Is there a gap in a dipole-conserving chain of thin-torus type?

Each site of an infinite chain has the states |0⟩, |1⟩, and H = Σhᵢ, where hᵢ acts on 4 consecutive sites as P₁ + (1/4)P₂, with orthogonal projectors on
P₁: |0110⟩ − |1001⟩
P₂: the span of |0101⟩, |1010⟩, |1011⟩, |1101⟩
Bound Δ, the infimum of the positive spectrum over all finite defects and domain walls between zero-energy states.

All bounds are rounded outwards (lower ones down, upper ones up). The percentage width comes from the printed bounds, as does the percentage after “at least”, which is rounded down.

The moves conserve the count N(1). Up to period 3, the repeating patterns on which no term acts are 0 and 1.

Upper bounds. H maps a finite defect in such patterns only to other shapes and positions of it, and any positive level among these is at least Δ. A search of thousands of defects for low levels gave these examples:
- …000 11000 111…, …000 100100 111… and …000 1000110 111… form a closed class, which stays in place. On it 2H = [[1,−1,0], [−1,2,−1], [0,−1,2]]. Here the lowest level is at most 0.09904, a root of 8x³ − 20x² + 12x − 1.
- …000 11000111 000…, …000 100100111 000…, …000 100011011 000… and …000 1000111001 000… form a closed class, which stays in place. On it 2H = [[1,−1,0,0], [−1,2,−1,0], [0,−1,3,−1], [0,0,−1,1]]. Here the lowest level is at most 0.08646, a root of 16x⁴ − 56x³ + 56x² − 16x + 1.
- …000 100011100011 000…, …000 1000111001001 000…, …000 1000110110001 000…, …000 1001001110001 000… and …000 110001110001 000… form a closed class, which stays in place. On it 2H = [[1,−1,0,0,0], [−1,2,−1,0,0], [0,−1,3,−1,0], [0,0,−1,2,−1], [0,0,0,−1,1]]. Here the lowest level is at most 0.06960, a root of 8x³ − 24x² + 16x − 1.

On 5 sites, h₁+h₂ splits the strings on which it acts into connected classes:
00101 (and 3 more with this spectrum): 1/4
00110 01001 (and 1 more with this spectrum): [[1,−1], [−1,1]]/2, eigenvalues 0, 1
01010 (and 4 more with this spectrum): 1/2
01101 10011 (and 1 more with this spectrum): [[3,−2], [−2,2]]/4, characteristic polynomial 8x² − 10x + 1, eigenvalues (5 − √17)/8, (5 + √17)/8

On 7 sites, h₁+h₂+h₃+h₄ has these lowest classes:
0000101 (and 9 more with this spectrum): 1/4
0001101 0010011 (and 1 more with this spectrum): [[3,−2], [−2,2]]/4, characteristic polynomial 8x² − 10x + 1, eigenvalues (5 − √17)/8, (5 + √17)/8
0010110 0011001 0100101 (and 1 more with this spectrum): [[4,−2,0], [−2,4,−2], [0,−2,3]]/4, characteristic polynomial 16x³ − 44x² + 32x − 5, eigenvalues 0.215, 0.879, 1.66
0011010 0100110 0101001 (and 1 more with this spectrum): [[2,−1,0], [−1,2,−1], [0,−1,2]]/2, characteristic polynomial (x − 1)(2x² − 4x + 1), eigenvalues (2 − √2)/2, 1, (2 + √2)/2
0011011 0100111 (and 3 more with this spectrum): [[2,−1], [−1,1]]/2, characteristic polynomial 4x² − 6x + 1, eigenvalues (3 − √5)/4, (3 + √5)/4
0101101 0110011 1001011 (and 1 more with this spectrum): [[5,−2,0], [−2,4,−2], [0,−2,4]]/4, characteristic polynomial 16x³ − 52x² + 48x − 11, eigenvalues 0.343, 1.12, 1.79
0110110 0111001 1001110: [[3,−1,−1], [−1,1,0], [−1,0,1]]/2, characteristic polynomial (2x − 1)(4x² − 8x + 1), eigenvalues (2 − √3)/2, 1/2, (2 + √3)/2
1011011 1100111 (and 1 more with this spectrum): [[5,−2], [−2,2]]/4, eigenvalues 1/4, 3/2

Lower bounds. Let εₘ be the least nonzero level of m consecutive terms with open ends. Terms more than 3 apart commute, so their products are ≥ 0, and ‖h‖ ≤ 1. Squaring the block and adding its translates, as Knabe did, then gives Δ ≥ (mεₘ − 3²)/(m − 3), which no length below makes positive. More flexibly, a semidefinite program makes Σᵢⱼhᵢhⱼ/(m − |i − j|) − γΣhᵢ/m + Y⊗1 − 1⊗Y ≥ 0 on the block, where Y acts on the excited states of m − 1 terms, within each class of strings that they connect. Over all translates Y cancels and only distant products are missing, so H² ≥ γH and Δ ≥ γ.
m | largest matrix | εₘ ≥ | in the class of | unknowns in Y | γ | seconds
4 | 3 | 0.1096 | 0001101 | 48 | none | 0.04
5 | 6 | 0.0633 | 01100011 | 121 | none | 0.2
6 | 6 | 0.0633 | 001100011 | 296 | none | 0.1
7 | 10 | 0.0633 | 0001100011 | 705 | 0.0420 | 3
8 | 10 | 0.0633 | 00001100011 | 1659 | 0.0669 | 6
9 | 20 | 0.0633 | 000001100011 | 3882 | 0.0669 | 17

What mattered at m = 8. Each version of that inequality is limited by a worst block state (uncertified), whose products at distance 0, 1, … add up to about the best γ, in units of its energy. With Y = 0 it has 8, 10, 4, 28, 28, 4, 10, 8% of its energy on successive terms (averaged over degenerate states), whereas Y forces equal shares.
version | % of its energy in the leading parts of h | products by distance | γ
Y = 0 | P₁: 86, P₂: 14 | 0.898, −0.052, −0.106, −0.923, ≈0, ≈0, ≈0, ≈0 | none
no products beyond distance 3 | P₁: 75, P₂: 25 | 0.814, −0.062, −0.124, −0.629 | none
full | P₂: 64, P₁: 36 | 0.5188, −0.1175, −0.2779, −0.0567, ≈0, ≈0, 0.0002, ≈0 | 0.0669

So 0.0669 ≤ Δ ≤ 0.06960, a width of 3.9% of the upper bound. The level ε₉ ≤ 0.0634, with 37, 10, ≈0, ≈0, 6, ≈0, ≈0, 10, 37% of its energy on successive terms (averaged over its degenerate states), lies at least 5.2% below Δ: the ends put it inside the bulk gap.